Counting the bound states of the well 1/(r(1 + r²))

In the continuum in three dimensions, H = −∇² + V(r) (ħ = 1, mass ½), with V(r) = −80/(r(1 + r²)). For E = 0, −40 and −140, limit the number N(ℓ) of levels below E with angular momentum ℓ, and the total Σ(2ℓ + 1)N(ℓ).

Limits and their constants are rounded outwards to the digits shown (lower ones down, upper ones up), before being turned into whole counts; bounds on q may have an extra margin. The tables' limits come from the printed numbers.

In t = ln r, N(ℓ) counts the levels of −d²/dt² − q below −λ², where λ = ℓ + ½ and q = r²(E − V). At E = 0, q = 80r/(1 + r²), which peaks at r ≈ 1.0. As q ≤ 40.01 ≤ 6.5², only ℓ ≤ 5 can count (Hardy). Each nodal interval needs its own share of ∫q₊^p dt, where q₊ = max(q, 0) (Bargmann for p = 1, otherwise Glaser–Martin–Grosse–Thirring):
∫q₊ dt = 40π ≈ 125.664, times 1/2, gives N ≤ 62.84/λ
∫q₊² dt = 3200, times 3/16, gives N ≤ 600.0/λ³
∫q₊⁴ dt = 10240000/3 ≈ 3413300, times 945/8192, gives N ≤ 393800/λ⁷
∫√q₊ dt ≈ 33.167, times 2/π, gives N ≤ 21.12, as V is monotonic (Calogero–Cohn)
Solvable wells in t, with y ∝ r^b, give both limits. Pöschl and Teller's c + Ay/(1 + y)² has ⌈(√(A + b²/4) − 2√(λ² − c))/b − ½⌉ levels. A negative count means none. Interval arithmetic proves:
(a) Aimed at ℓ = 0, y = r^(5/4) allows q ≥ −0.08 + 148y/(1 + y)², so N ≥ ⌈9.245 − 8√(λ² + 0.08)/5⌉.
(b) Aimed at ℓ = 4, y = r^(3/2) allows q ≤ 5.06 + 140y/(1 + y)², so N ≤ ⌈7.404 − 4√(λ² − 5.06)/3⌉ for λ² > 5.06.
(c) Aimed at ℓ = 0, y = r^(5/4) allows q ≤ 0.23 + 188y/(1 + y)², so N ≤ ⌈10.481 − 8√(λ² − 0.23)/5⌉.
The table has the three integral limits that depend on λ, which are to be rounded down, and the lettered ones, which are to be rounded up. Then come the range that all the limits prove, Calogero and Cohn's included, and the true N from a validated node count.
ℓ | p=1 | p=2 | p=4 | (a) | (b) | (c) | proved | N
0 | 125.7 | 4800 | 50500000 | 8.32 | none | 10.26 | 9–11 | 10
1 | 41.9 | 178 | 23100 | 6.80 | none | 8.21 | 7–9 | 8
2 | 25.2 | 38.4 | 646 | 5.21 | 5.95 | 6.56 | 6 | 6
3 | 17.96 | 13.995 | 61.3 | 3.62 | 3.83 | 4.94 | 4 | 4
4 | 13.97 | 6.59 | 10.6 | 2.03 | 2.21 | 3.33 | 3 | 3
5 | 11.5 | 3.61 | 2.59 | 0.43 | 0.72 | 1.72 | 1 | 1
The total, 130, is bracketed by 9 + 21 + 30 + 28 + 27 + 11 = 126 and 11 + 27 + 30 + 28 + 27 + 11 = 134. For ℓ ≤ 5, Bargmann alone allows 730, and all the integrals 356.

At E = −40, q = 80r/(1 + r²) − 40r², which peaks at r ≈ 0.49 and vanishes at 1.00. As q ≤ 22.01 ≤ 5.5², only ℓ ≤ 4 can count. The integrals are about 42.832, 626.55, 207890 and 14.420, so N ≤ 21.42/λ, 117.5/λ³, 23990/λ⁷ and 9.19.
Morse's c + A(2y − y²) has ⌈(√A − √(λ² − c))/|b| − ½⌉ levels.
(a) Aimed at ℓ = 0, y = r/0.49 allows q ≥ −0.02 + 20(2y − y²), so N ≥ ⌈3.972 − √(λ² + 0.02)⌉.
(b) Aimed at ℓ = 3, y = (r/0.45)^(5/2) allows q ≤ 7.69 + 60y/(1 + y)², so N ≤ ⌈2.639 − 4√(λ² − 7.69)/5⌉ for λ² > 7.69.
(c) Aimed at ℓ = 0, y = (r/0.49)^(3/4) allows q ≤ 0.01 + 22(2y − y²), so N ≤ ⌈5.754 − 4√(λ² − 0.01)/3⌉.
ℓ | p=1 | p=2 | p=4 | (a) | (b) | (c) | proved | N
0 | 42.9 | 940 | 3080000 | 3.45 | none | 5.11 | 4–6 | 4
1 | 14.3 | 34.9 | 1410 | 2.46 | none | 3.76 | 3–4 | 3
2 | 8.57 | 7.52 | 39.4 | 1.46 | none | 2.43 | 2–3 | 2
3 | 6.12 | 2.75 | 3.73 | 0.46 | 0.94 | 1.09 | 1 | 1
4 | 4.76 | 1.29 | 0.65 | −0.54 | −0.19 | −0.24 | 0 | 0
The total, 30, is bracketed by 4 + 9 + 10 + 7 = 30 and 6 + 12 + 15 + 7 = 40.

At E = −140, q = 80r/(1 + r²) − 140r², which peaks at r ≈ 0.24 and vanishes at 0.469. As q ≤ 10.1 ≤ 3.5², only ℓ ≤ 2 can count. The integrals are about 19.6861, 131.77, 9169.6 and 9.7955, so N ≤ 9.844/λ, 24.71/λ³, 1058/λ⁷ and 6.24.
(a) Aimed at ℓ = 2, y = r/0.24 allows q ≥ −1.92 + 12(2y − y²), so N ≥ ⌈2.964 − √(λ² + 1.92)⌉.
(b) Aimed at ℓ = 0, y = r/0.22 allows q ≥ −0.01 + 8.9(2y − y²), so N ≥ ⌈2.483 − √(λ² + 0.01)⌉.
(c) Aimed at ℓ = 2, y = r/0.26 allows q ≤ 1 + 9.3(2y − y²), so N ≤ ⌈2.550 − √(λ² − 1)⌉ for λ² > 1.
(d) Aimed at ℓ = 0, y = r/0.31 allows q ≤ 0.09 + 12(2y − y²), so N ≤ ⌈2.965 − √(λ² − 0.09)⌉.
ℓ | p=1 | p=2 | p=4 | (a) | (b) | (c) | (d) | proved | N
0 | 19.7 | 198 | 136000 | 1.49 | 1.97 | none | 2.57 | 2–3 | 3
1 | 6.57 | 7.33 | 61.93 | 0.92 | 0.97 | 1.44 | 1.50 | 1–2 | 2
2 | 3.94 | 1.59 | 1.74 | 0.10 | −0.02 | 0.26 | 0.49 | 1 | 1
The total, 14, is bracketed by 2 + 3 + 5 = 10 and 3 + 6 + 5 = 14.